Local-energy lower bounds in the M = 0⁺ sector of charges −1, −1, +2 with masses 6, 1, ∞ in a plane

Particles 1, 2 and 3 have charges −1, −1, +2 and masses 6, 1, ∞, and move in a continuous plane, with 1/r potentials. With ħ = 1,
H = p₁²/12 + p₂²/2 − 2/r₁ − 2/r₂ + 1/r₁₂,
where r₁ and r₂ are measured from particle 3.
The M = 0⁺ sector has angular momentum 0 and even parity under reflection. Its continuum starts at E∞ = −48, the 1s energy of the pair (1, 3). Bound the bottom E₁ of its spectrum from below without knowing any higher level, with gaps relative to the binding energy B = E∞ − E₁.

Bounds and the final range are rounded outwards (lower ends down, upper ends up). Gaps come from the printed numbers.

Barta's inequality. Take φ = exp(−S), which needn't be normalizable. Writing ψ = φf gives ⟨H⟩ = ∫ |φ|² Σᵢ|∇ᵢf|²/(2mᵢ) + ⟨Hφ/φ⟩, so E₁ is at least the infimum of the local energy Hφ/φ = V + Σᵢ(ΔᵢS − |∇ᵢS|²)/(2mᵢ). The poles of the potential V cancel if S's slope in each distance is exactly that pair's reduced mass times its attraction, divided by ½ (in a plane), here 6 × 2/0.5, 1 × 2/0.5 and −(6/7) × 1/0.5. That gives S₀ = 24r₁ + 4r₂ − (12/7)r₁₂ and, with θᵢ the angle at particle i,
Hφ/φ = −404/7 + (48/7) cos θ₁ + (48/7) cos θ₂.
This is least on a straight line, since a stationary triangle would need all three cosines' coefficients to share a strict sign. With particle 1, 2 or 3 in the middle it is −404/7, −404/7 or −44, so E₁ ≥ −404/7. Dropping the repulsion gives −56, which is better. From above, 111 Hylleraas terms give E₁ ≤ −50.1417, which sets the scale B ≈ 2.142.

Cubic corrections. Take S = S₀ + P/(ℓ² + r₁² + r₂²) with ℓ = 0.2, where the cubic P leaves those slopes unchanged wherever two particles meet. Hφ/φ is concave in P, so the best P solves a convex problem. Its terms were dropped one at a time, always the one least missed on a sample of triangles. The table admits them in the reverse order, and gives the best bound so far:
term added | E₁ ≥ | gap/B
r₁₂² | −404/7 | 3.5
r₂(r₁² − r₁₂²) | −404/7 | 3.5
r₁³ | −55.19 | 2.4
r₂³ | −52.56 | 1.1
r₁(r₂² − r₁₂²) | −52.52 | 1.1
[r₁r₂(r₁ + r₂ − r₁₂) + r₁₂(r₁² + r₂²)/2] | −52.48 | 1.1
r₁₂³ | −51.87 | 0.81
r₁² | −51.86 | 0.80
r₁₂(r₁² − r₂²) | −51.85 | 0.80
r₂² | −51.85 | 0.80
With all the terms, ℓ = 0.04 gives −52.71, ℓ = 0.08 gives −52.1 and ℓ = 0.4 gives −52.1.

Certificates. Clearing denominators turns Hφ/φ − E into a polynomial of degree 11, and its Bernstein coefficients are checked to be nonnegative on boxes of size and shape that cover all triangles, however large. With P's coefficients rounded, which can cost a little,
P = 0.12r₁₂² − 1.9r₁³ − 0.99r₂(r₁² − r₁₂²) proves E₁ ≥ −55.25;
P = 0.144r₁₂² − 2.04r₁³ − 0.732r₂³ − 0.71r₂(r₁² − r₁₂²) proves E₁ ≥ −52.56;
P = 0.13r₁₂² − 3r₁³ − 1.6r₂³ − 0.89r₁₂³ − 0.9r₁(r₂² − r₁₂²) − 1.7r₂(r₁² − r₁₂²) + 1.7[r₁r₂(r₁ + r₂ − r₁₂) + r₁₂(r₁² + r₂²)/2] proves E₁ ≥ −51.95. On a few triangles, the local energy of S₀ compares as follows with that for the last P, whose three parts use the unrounded slopes:
r₁, r₂, r₁₂ | Hφ/φ for S₀ | S's three slopes | V | terms linear in S | quadratic term | Hφ/φ
0.07, 0.14, 0.14 | −50.0 | 23.5, 3.41, −0.590 | −35.7 | 35.6 | −49.7 | −49.8
0.07, 0.35, 0.28 | −57.7 | 24.0, 2.36, 0.0694 | −30.7 | 31.9 | −50.5 | −49.3
0.07, 0.35, 0.42 | −44.0 | 23.9, 2.75, −0.176 | −31.9 | 30.6 | −50.2 | −51.5
0.14, 0.07, 0.07 | −57.7 | 22.0, 4.09, −1.04 | −28.6 | 34.2 | −49.6 | −44.0
0.14, 0.7, 0.7 | −50.3 | 23.9, 2.33, 0.0737 | −15.7 | 15.4 | −50.5 | −50.8
0.21, 0.28, 0.35 | −48.1 | 22.2, 3.57, −0.277 | −13.8095 | 10.8821 | −46.0465 | −48.9739
0.35, 0.14, 0.28 | −53.5 | 20.7, 4.80, −0.558 | −16.43 | 20.36 | −46.53 | −42.60
0.42, 0.56, 0.7 | −48.1 | 21.9, 3.66, −0.295 | −6.9 | 4.8 | −45.3 | −47.4

What holds the cubic bound down at ℓ = 0.2. The dual optimum (uncertified) is a distribution over the triangles where Hφ/φ is least. Each row merges nearby triangles and shows the heaviest:
weight | r₁, r₂, r₁₂
47% | 0.074, 0.246, 0.295
27% | ≈ 0, 0.171, 0.171 (flat)
16% | infinitely large, as 1.00 : 0.68 : 0.32 (flat)
9% | 0.0528, ≈ 0, 0.0528 (flat)
1% | all others

Higher degrees. Take S = S₀ + P/(ℓ² + r₁² + r₂²)ⁿ, with P of degree 2n + 1 and ℓ from a coarse scan:
n | coefficients | ℓ | E₁ ≥ | gap/B | seconds
1 | 10 | 0.2 | −51.85 | 0.80 | 1
2 | 40 | 0.1 | −50.323 | 0.085 | 9
3 | 98 | 0.1 | −50.1876 | 0.021 | 50
So −50.1876 ≤ E₁ ≤ −50.1417. The binding energy lies between 2.1417 and 2.1876.